Slowest relaxation of a stirred mixture of 3 species

N particles react by
2A ⇌ B + C, k = 2 forward, 1 back
A + B ⇌ A + C, k = 1 forward, 2 back
A + C ⇌ B + C, k = 2 forward, 1 back
at rates k·nn′/N, or k·n(n − 1)/N for like reactants. Bound the master equation's least nonzero decay rate Δ, over all compositions, as N → ∞.

All bounds are rounded outwards (lower ones down, upper ones up). The percentage width comes from the printed bounds.

Write dp/dt = −Hp/N. Detailed balance holds at A:B:C = 1:2:1, so H is similar to a sum of positive terms hᵢⱼ, one for each pair of particles. Two particles: H = [[4,0,0,−1], [0,1,−2,0], [0,−1,4,−1], [−4,0,−2,2]] on AA,AB,AC,BC; and H = 0 on any other pair. So a pair term has norm at most 5.762.

Upper bounds. The fractions obey a′ = −4a² − 2ac + 3bc, b′ = 2a² − ab + 4ac − 2bc, c′ = 2a² + ab − 2ac − bc. Near an equilibrium, linear observables are eigenfunctions up to an error of order 1/√N, so each nonzero eigenvalue x of the linearized dynamics is at least Δ. Among the species present, its matrix is minus the Jacobian. For absent species it is instead minus the rate matrix of one such particle in that background, which counts as lost when a reaction leaves two of them. For example, by composition A:B:C,
0:1:0 has [[1,0,0], [0,0,0], [0,0,2]], x(x − 1)(x − 2) = 0, so Δ ≤ 1.
0:0:1 has [[4,−1,0], [−2,2,0], [0,0,0]], x(x² − 6x + 6) = 0, so Δ ≤ 3 − √3 ≤ 1.268.
1:2:1 has [[10,−3,−4], [−6,3,0], [−4,0,4]]/4, x(4x² − 17x + 12) = 0, so Δ ≤ (17 − √97)/8 ≤ 0.8939.

Lower bounds. H² sums products of pair terms that coincide (≥ 0), share one particle (T) or are disjoint (R ≥ 0). If T + tR ≥ κH for n particles and some fixed t, averaging over the n-subsets of N particles gives T + tR(n − 3)/(N − 3) ≥ κH(N − 2)/(n − 2). For large N the left side is at most H², so Δ ≥ κ/(n − 2). For n = 3, κ is the least generalized eigenvalue away from the zero mode. On the class of connected states on which H acts:
AAA,AAB,AAC,ABB,ABC,ACC,BBC,BCC: H = [[12,0,0,0,−1,0,0,0], [0,6,−4,0,0,0,−2,0], [0,−2,12,0,−1,0,0,−2], [0,0,0,2,−2,0,0,0], [−12,0,−4,−2,7,−4,−2,0], [0,0,0,0,−1,8,0,−2], [0,−4,0,0,−2,0,4,0], [0,0,−4,0,0,−4,0,4]], T = [[96,0,0,2,−13,4,2,0], [0,26,−52,0,4,0,−8,8], [0,−26,104,2,−13,8,6,−20], [24,0,8,2,−8,8,0,0], [−156,8,−52,−8,44,−40,−10,12], [12,0,8,2,−10,36,2,−12], [24,−16,24,0,−10,8,8,0], [0,8,−40,0,6,−24,0,12]], 11κ⁷ − 284κ⁶ + 2553κ⁵ − 8857κ⁴ + 4547κ³ + 35236κ² − 64354κ + 28264 = 0, κ = −2.044
That proves nothing.

Lower bounds on Δ as n grows. Knabe's version uses only the n-particle gap ε and the pair term's norm, and the other columns are κ/(n − 2):
n | largest matrix | gap ε of H ≥ | Knabe (ε − 5.762)/(n − 2) | t = 0 | t = 1 | t = 100 | seconds
3 | 8 | 1.739 | none | fails (≈ −2.0) | fails (≈ −2.0) | fails (≈ −2.0) | 0.01
4 | 13 | 2.468 | none | fails (≈ −0.93) | fails (≈ −0.82) | fails (≈ −0.41) | 0.01
5 | 19 | 3.096 | none | fails (≈ −0.56) | fails (≈ −0.38) | 0.199 | 0.01
7 | 34 | 4.383 | none | fails (≈ −0.25) | fails (≈ −0.0070) | 0.657 | 0.02
10 | 64 | 6.496 | 0.0917 | fails (≈ −0.073) | 0.246 | 0.835 | 0.03
15 | 134 | 10.81 | 0.388 | 0.0347 | 0.483 | 0.883 | 0.08
25 | 349 | 20.25 | 0.629 | 0.109 | 0.687 | 0.8893 | 0.7

So 0.8893 ≤ Δ ≤ 0.8939, a width of 0.51% of the upper bound. A worst state (uncertified) at n = 25, t = 100 has mean composition 24:50:26%, against 25:50:25% for the best equilibrium above.